Effective mass along ∇x from the ground state's density, in a tetragonal lattice with space group P4/nmm

In the infinite continuum, H = −∇² + (∇²√ρ)/√ρ has ground state √ρ, where

ρ = 1 + 0.2 C₁ + 0.2 C₂
C₁ = sin x sin z + sin y sin z
C₂ = cos 2x cos z + cos 2y cos z

The coordinates are the phases of the reciprocal basis vectors, in which ∇² = ∂x² + ∂y² + 1.5∂z². For small k along ∇x the lowest band is φ|k|². Bound φ = m/m*, which is also a mean-field condensate's superfluid fraction at this density.

Bounds are rounded outwards (lower ones down, upper ones up). Percentages come from the printed numbers.

For periodic u, the state √ρ exp(iκ(x + u)) has energy κ²J, where J = ⟨ρ|∇(x + u)|²⟩ is a mean over the cell. The best u is exact to order κ², so φ = min J. Subdividing the cell proves 0.43 ≤ ρ ≤ 1.57, so φ ≥ 0.43. By Cauchy–Schwarz, any conserved current also gives a lower bound. A uniform one gives φ ≥ 1/⟨1/ρ⟩ ≥ 0.95, and straight streamlines (Leggett) the mean of each line's harmonic mean, φ ≥ 0.97. At fixed x, ρ averages to 1, so no u(x) improves on φ ≤ 1.

Any u has a residual r = ∇·ρ∇(x + u), and correcting it would lower J by exactly ⟨r (−∇·ρ∇)⁻¹ r⟩. Replacing ρ there by its extremes puts the minimum between J − R/0.43 and J − R/1.57, where R = ⟨r (−∇²)⁻¹ r⟩. These 14 waves are needed, with −∇²f = tf:

wave | t | mean square
f₁ = cos x sin z | 2.5 | 1/4
f₂ = sin 2x cos z | 5.5 | 1/4
f₃ = cos x sin y | 2 | 1/4
f₄ = sin 2x | 4 | 1/2
f₅ = cos x sin 2z | 7 | 1/4
f₆ = sin 2x cos 2y | 8 | 1/4
f₇ = cos x sin y cos 2z | 8 | 1/8
f₈ = sin 2x cos 2z | 10 | 1/4
f₉ = sin 2x sin y sin 2z | 11 | 1/8
f₁₀ = cos x cos 2y sin 2z | 11 | 1/8
f₁₁ = sin 2x cos 2y cos 2z | 14 | 1/8
f₁₂ = cos 3x sin 2z | 15 | 1/4
f₁₃ = sin 4x | 16 | 1/2
f₁₄ = sin 4x cos 2z | 22 | 1/4

∇x·∇C₁ = f₁ and ∇x·∇C₂ = −2 f₂. So u = 0 has r = 0.2 f₁ − 0.4 f₂ and R = 0.2²×(1/4)/2.5 + 0.4²×(1/4)/5.5 ≈ 0.01127, giving 0.973 ≤ φ ≤ 0.993. Next vary u in f₁ and f₂.

−∇·(C₁∇f₁) = (1/2) f₃ + (1/2) f₄ − 2 f₇ − (5/4) f₈
−∇·(C₂∇f₁) = (1/2) f₅ + 2 f₁₀ + (3/2) f₁₂
−∇·(C₁∇f₂) = (5/4) f₅ + (7/2) f₉ − (9/4) f₁₂
−∇·(C₂∇f₂) = 2 f₆ + (7/2) f₁₁ + 2 f₁₃ + (11/4) f₁₄

With coefficients c₁ and c₂, J = 1 − 0.1 c₁ + 0.2 c₂ + 0.625 c₁² + 1.375 c₂². Near its minimum, u = 0.08 f₁ − 0.073 f₂ has J ≈ 0.988727 and
r = 0.0015 f₂ − 0.008 f₃ − 0.008 f₄ + 0.01025 f₅ + 0.0292 f₆ + 0.032 f₇ + 0.02 f₈ + 0.0511 f₉ − 0.032 f₁₀ + 0.0511 f₁₁ − 0.05685 f₁₂ + 0.0292 f₁₃ + 0.04015 f₁₄.
Then R ≈ 0.000236 (its largest parts being 23% from f₁₂, 13% from f₉ and 11% from f₁₃), so 0.98817 ≤ φ ≤ 0.98858. The best u has the symmetry of ∇x·∇ρ, and all such waves up to a cutoff give:

symmetrized waves in u | J ≤ | φ ≥ | φ ≤ | width/(1 − φ) | time
5 with t ≤ 5.5 | 0.98872 | 0.98820 | 0.98858 | 3.3% | 5 ms
11 with t ≤ 9.5 | 0.98867 | 0.98825 | 0.98856 | 2.7% | 1 ms
25 with t ≤ 15.5 | 0.988531 | 0.988412 | 0.988499 | 0.75% | 4 ms
56 with t ≤ 26 | 0.9884796 | 0.9884720 | 0.9884775 | 0.048% | 2 ms
125 with t ≤ 43 | 0.98847616 | 0.98847578 | 0.98847606 | 0.0024% | 7 ms

So 1.01165828 ≤ m*/m ≤ 1.01165858. Second order in ρ − 1 gives 1 − 0.01127, which is provably too high, by about 2.2% of 1 − φ. Along ∇z, φ lies in [0.9819, 0.9820], so that direction is heavier.

Changing the modulation gives:

ρ | second order | certified φ
1 + 0.1 C₁ + 0.1 C₂ | 0.9972 | [0.9971, 0.9972]
1 + 0.2 C₂ | 0.9927 | [0.9926, 0.9927]
1 + 0.2 C₁ | 0.9960 | [0.9959, 0.9960]